Ising asymmetric ladder, with J₁, J₂, J₃, J₄, J₅ and h

Each cell of an infinite asymmetric ladder has spins a and b, each ±1. A prime marks a spin of the previous cell, and a double prime one of the cell before that. The energy is the sum over cells of w = J₁ab + J₂aa′ + J₃bb′ + J₄ba′ + J₅bb″ − h(a + b). Bound the least energy per cell, E₀, over all sequences, for (J₁, J₂, J₃, J₄, J₅, h) = (6, 7, −4, −5, 4, 2), (1, 4, 2, 3, 2, 7) and (−1, −1, −1, 2, 1, 1).

Write a cell (a, b) as U = ++, X = +−, Y = −+ or D = −−. A sequence is a walk v → v′ on 16 states, the last two cells, and w(x) is the cost of appending x. For any function u, u(v′) − u(v) telescopes, so E₀ ≥ min [w + u(v′) − u(v)] over all steps. Any cycle's mean cost is an upper bound, and the best u reaches the minimum mean cycle.

For (6, 7, −4, −5, 4, 2), no step is cheaper than appending X to UD, so E₀ ≥ −6 − 7 − 4 − 5 − 4 = −26. Let fₖ(v) = min [w + fₖ₋₁(v′)], with f₀ = 0, be the least cost of k steps from v.

v | w(U) | w(X) | w(Y) | w(D) | f₁ | f₂ | f₃ | f₄ | f₅
UU | 4 | 6 | −18 | 8 | −18 | −36 | −46 | −56 | −72
UX | 12 | −2 | −10 | 0 | −10 | −20 | −36 | −54 | −64
UY | 0 | −18 | 6 | 12 | −18 | −28 | −38 | −54 | −72
UD | 8 | −26 | 14 | 4 | −26 | −44 | −54 | −70 | −88
XU | −4 | 14 | −26 | 16 | −26 | −44 | −54 | −64 | −80
XX | 4 | 6 | −18 | 8 | −18 | −28 | −44 | −62 | −72
XY | −8 | −10 | −2 | 20 | −10 | −26 | −44 | −54 | −64
XD | 0 | −18 | 6 | 12 | −18 | −36 | −46 | −62 | −80
YU | 4 | 6 | −18 | 8 | −18 | −36 | −46 | −56 | −72
YX | 12 | −2 | −10 | 0 | −10 | −20 | −36 | −54 | −64
YY | 0 | −18 | 6 | 12 | −18 | −28 | −38 | −54 | −72
YD | 8 | −26 | 14 | 4 | −26 | −44 | −54 | −70 | −88
DU | −4 | 14 | −26 | 16 | −26 | −44 | −54 | −64 | −80
DX | 4 | 6 | −18 | 8 | −18 | −28 | −44 | −62 | −72
DY | −8 | −10 | −2 | 20 | −10 | −26 | −44 | −54 | −64
DD | 0 | −18 | 6 | 12 | −18 | −36 | −46 | −62 | −80

Cutting the walk into free pieces of k steps gives E₀ ≥ min fₖ/k = −26, −22, −18, −35/2, −88/5. Karp's algorithm finds the cycle (UYXY), which gives E₀ ≤ −27/2, leaving gaps of 41%, 28%, 15%, 13%, 13%. Gaps are relative to the full range of the energy per cell, from the minimum to the maximum mean cycle, 61/2. Take u = min [fₖ + (27/2)k] over k = 0 to 5. Then no excess Δ = w + u(v′) − u(v) + 27/2 is negative:

v | u | Δ(U) | Δ(X) | Δ(Y) | Δ(D)
UU | −9 | 35/2 | 57/2 | 0 | 10
UX | 0 | 17/2 | 7/2 | 0 | 1
UY | −9/2 | 9 | 0 | 39/2 | 19/2
UD | −41/2 | 25 | 0 | 89/2 | 51/2
XU | −17 | 35/2 | 89/2 | 0 | 26
XX | −8 | 17/2 | 39/2 | 0 | 17
XY | −7/2 | 0 | 7 | 21/2 | 33/2
XD | −25/2 | 9 | 0 | 57/2 | 51/2
YU | −9 | 35/2 | 57/2 | 0 | 10
YX | 0 | 17/2 | 7/2 | 0 | 1
YY | −9/2 | 9 | 0 | 39/2 | 19/2
YD | −41/2 | 25 | 0 | 89/2 | 51/2
DU | −17 | 35/2 | 89/2 | 0 | 26
DX | −8 | 17/2 | 39/2 | 0 | 17
DY | −7/2 | 0 | 7 | 21/2 | 33/2
DD | −25/2 | 9 | 0 | 57/2 | 51/2

Δ vanishes along XY → YU → UY → YX → XY, which repeats (UYXY), so E₀ = (J₄ − J₁ − 2J₂ − h)/2 = −27/2. No other cycle ties. A cheapest fault, …(UYXY) UYXDXY (UYXY)…, pays 1 on YX → XD. Now vary J₄ alone. As E₀ is concave, certificates at the crossings and limits (not shown) prove the whole table.

a ground state | E₀ | range
(UYX) | (3J₄ − 17)/3 | J₄ ≤ −32/3
(UYXY) | (J₄ − 22)/2 | −32/3 ≤ J₄ ≤ −4
(UYXDXY) | (J₄ − 35)/3 | −4 ≤ J₄ ≤ −1
(UYXXY) | (J₄ − 59)/5 | −1 ≤ J₄ ≤ 4
(UYXD) | −11 | 4 ≤ J₄ ≤ 6
(UXXY) | (−16 − J₄)/2 | 6 ≤ J₄ ≤ 8
(UXDY) | −4 − J₄ | J₄ ≥ 8

For (1, 4, 2, 3, 2, 7), no step is cheaper than appending U to XD, so E₀ ≥ 1 − 4 − 2 − 3 − 2 − 14 = −24.

v | w(U) | w(X) | w(Y) | w(D) | f₁ | f₂ | f₃ | f₄
UU | −2 | −4 | 2 | 4 | −4 | −16 | −26 | −34
UX | −6 | 0 | −2 | 8 | −6 | −22 | −26 | −38
UY | −16 | −6 | 4 | 18 | −16 | −20 | −32 | −42
UD | −20 | −2 | 0 | 22 | −20 | −26 | −38 | −42
XU | −6 | 0 | −2 | 8 | −6 | −18 | −22 | −34
XX | −10 | 4 | −6 | 12 | −10 | −26 | −30 | −42
XY | −20 | −2 | 0 | 22 | −20 | −24 | −36 | −46
XD | −24 | 2 | −4 | 26 | −24 | −30 | −42 | −46
YU | −2 | −4 | 2 | 4 | −4 | −16 | −26 | −34
YX | −6 | 0 | −2 | 8 | −6 | −22 | −26 | −38
YY | −16 | −6 | 4 | 18 | −16 | −20 | −32 | −42
YD | −20 | −2 | 0 | 22 | −20 | −26 | −38 | −42
DU | −6 | 0 | −2 | 8 | −6 | −18 | −22 | −34
DX | −10 | 4 | −6 | 12 | −10 | −26 | −30 | −42
DY | −20 | −2 | 0 | 22 | −20 | −24 | −36 | −46
DD | −24 | 2 | −4 | 26 | −24 | −30 | −42 | −46

So E₀ ≥ min fₖ/k = −24, −15, −14, −23/2. Karp's algorithm finds the cycle (UXY), which gives E₀ ≤ −26/3, leaving gaps of 44%, 18%, 15%, 8.2%. Gaps are relative to the full range, 104/3. Take u = min [fₖ + (26/3)k] over k = 0 to 4. Then no excess Δ = w + u(v′) − u(v) + 26/3 is negative:

v | u | Δ(U) | Δ(X) | Δ(Y) | Δ(D)
UU | 0 | 20/3 | 0 | 10/3 | 2/3
UX | −14/3 | 20/3 | 14/3 | 0 | 16/3
UY | −22/3 | 0 | 16/3 | 38/3 | 22
UD | −12 | 0 | 10 | 28/3 | 80/3
XU | −2/3 | 10/3 | 14/3 | 0 | 16/3
XX | −26/3 | 20/3 | 38/3 | 0 | 40/3
XY | −34/3 | 0 | 40/3 | 38/3 | 30
XD | −16 | 0 | 18 | 28/3 | 104/3
YU | 0 | 20/3 | 0 | 10/3 | 2/3
YX | −14/3 | 20/3 | 14/3 | 0 | 16/3
YY | −22/3 | 0 | 16/3 | 38/3 | 22
YD | −12 | 0 | 10 | 28/3 | 80/3
DU | −2/3 | 10/3 | 14/3 | 0 | 16/3
DX | −26/3 | 20/3 | 38/3 | 0 | 40/3
DY | −34/3 | 0 | 40/3 | 38/3 | 30
DD | −16 | 0 | 18 | 28/3 | 104/3

Δ vanishes along XY → YU → UX → XY, which repeats (UXY), so E₀ = (−J₁ − J₂ − J₃ − J₄ − J₅ − 2h)/3 = −26/3. No other cycle ties. A cheapest fault, …(UXY) UDUYUXY (UXY)…, pays 2/3 on YU → UD. Now vary J₅ alone.

a ground state | E₀ | range
(UY) | J₅ − 9 | J₅ ≤ 1/2
(UYUD) | −17/2 | 1/2 ≤ J₅ ≤ 3/2
(UXY) | (−24 − J₅)/3 | 3/2 ≤ J₅ ≤ 15/4
(UXXY) | (−11 − 2J₅)/2 | J₅ ≥ 15/4

For (−1, −1, −1, 2, 1, 1), no step is cheaper than appending U to XY, so E₀ ≥ −1 + 1 − 1 − 2 − 1 − 2 = −6.

v | w(U) | w(X) | w(Y) | w(D) | f₁ | f₂ | f₃ | f₄
UU | −2 | −2 | 4 | 0 | −2 | −6 | −8 | −12
UX | 0 | −4 | 6 | −2 | −4 | −6 | −10 | −12
UY | −4 | 4 | −2 | 2 | −4 | −6 | −10 | −12
UD | −2 | 2 | 0 | 0 | −2 | −6 | −8 | −12
XU | −4 | 0 | 2 | 2 | −4 | −6 | −10 | −12
XX | −2 | −2 | 4 | 0 | −2 | −6 | −8 | −12
XY | −6 | 6 | −4 | 4 | −6 | −8 | −12 | −14
XD | −4 | 4 | −2 | 2 | −4 | −8 | −10 | −14
YU | −2 | −2 | 4 | 0 | −2 | −6 | −8 | −12
YX | 0 | −4 | 6 | −2 | −4 | −6 | −10 | −12
YY | −4 | 4 | −2 | 2 | −4 | −6 | −10 | −12
YD | −2 | 2 | 0 | 0 | −2 | −6 | −8 | −12
DU | −4 | 0 | 2 | 2 | −4 | −6 | −10 | −12
DX | −2 | −2 | 4 | 0 | −2 | −6 | −8 | −12
DY | −6 | 6 | −4 | 4 | −6 | −8 | −12 | −14
DD | −4 | 4 | −2 | 2 | −4 | −8 | −10 | −14

So E₀ ≥ min fₖ/k = −6, −4, −4, −7/2. Karp's algorithm finds the cycle (UUXX), which gives E₀ ≤ −3, leaving gaps of 33%, 11%, 11%, 5.6%. Gaps are relative to the full range, 9. Take u = min [fₖ + 3k] over k = 0 to 4. Then no excess Δ = w + u(v′) − u(v) + 3 is negative:

v | u | Δ(U) | Δ(X) | Δ(Y) | Δ(D)
UU | 0 | 1 | 0 | 6 | 3
UX | −1 | 3 | 0 | 7 | 0
UY | −1 | 0 | 7 | 1 | 6
UD | 0 | 0 | 5 | 0 | 1
XU | −1 | 0 | 3 | 5 | 6
XX | 0 | 0 | 1 | 4 | 1
XY | −3 | 0 | 11 | 1 | 10
XD | −2 | 0 | 9 | 0 | 5
YU | 0 | 1 | 0 | 6 | 3
YX | −1 | 3 | 0 | 7 | 0
YY | −1 | 0 | 7 | 1 | 6
YD | 0 | 0 | 5 | 0 | 1
DU | −1 | 0 | 3 | 5 | 6
DX | 0 | 0 | 1 | 4 | 1
DY | −3 | 0 | 11 | 1 | 10
DD | −2 | 0 | 9 | 0 | 5

Δ vanishes along XX → XU → UU → UX → XX, which repeats (UUXX), so E₀ = J₂ − J₅ − h = −3. Other cycles, such as (UUXD) and (UXDY), have no excess either. In all, 10 steps on 8 states lie on such cycles. The largest eigenvalue of their adjacency matrix is the root 1.3161 of x⁴ − 3, whose logarithm, 0.275, is the residual entropy per cell. Now vary h ≥ 0 alone.

a ground state | E₀ | range
(UXDY) | −3 | 0 ≤ h ≤ 1
(UUXX) | −2 − h | 1 ≤ h ≤ 2
(U) | −2h | h ≥ 2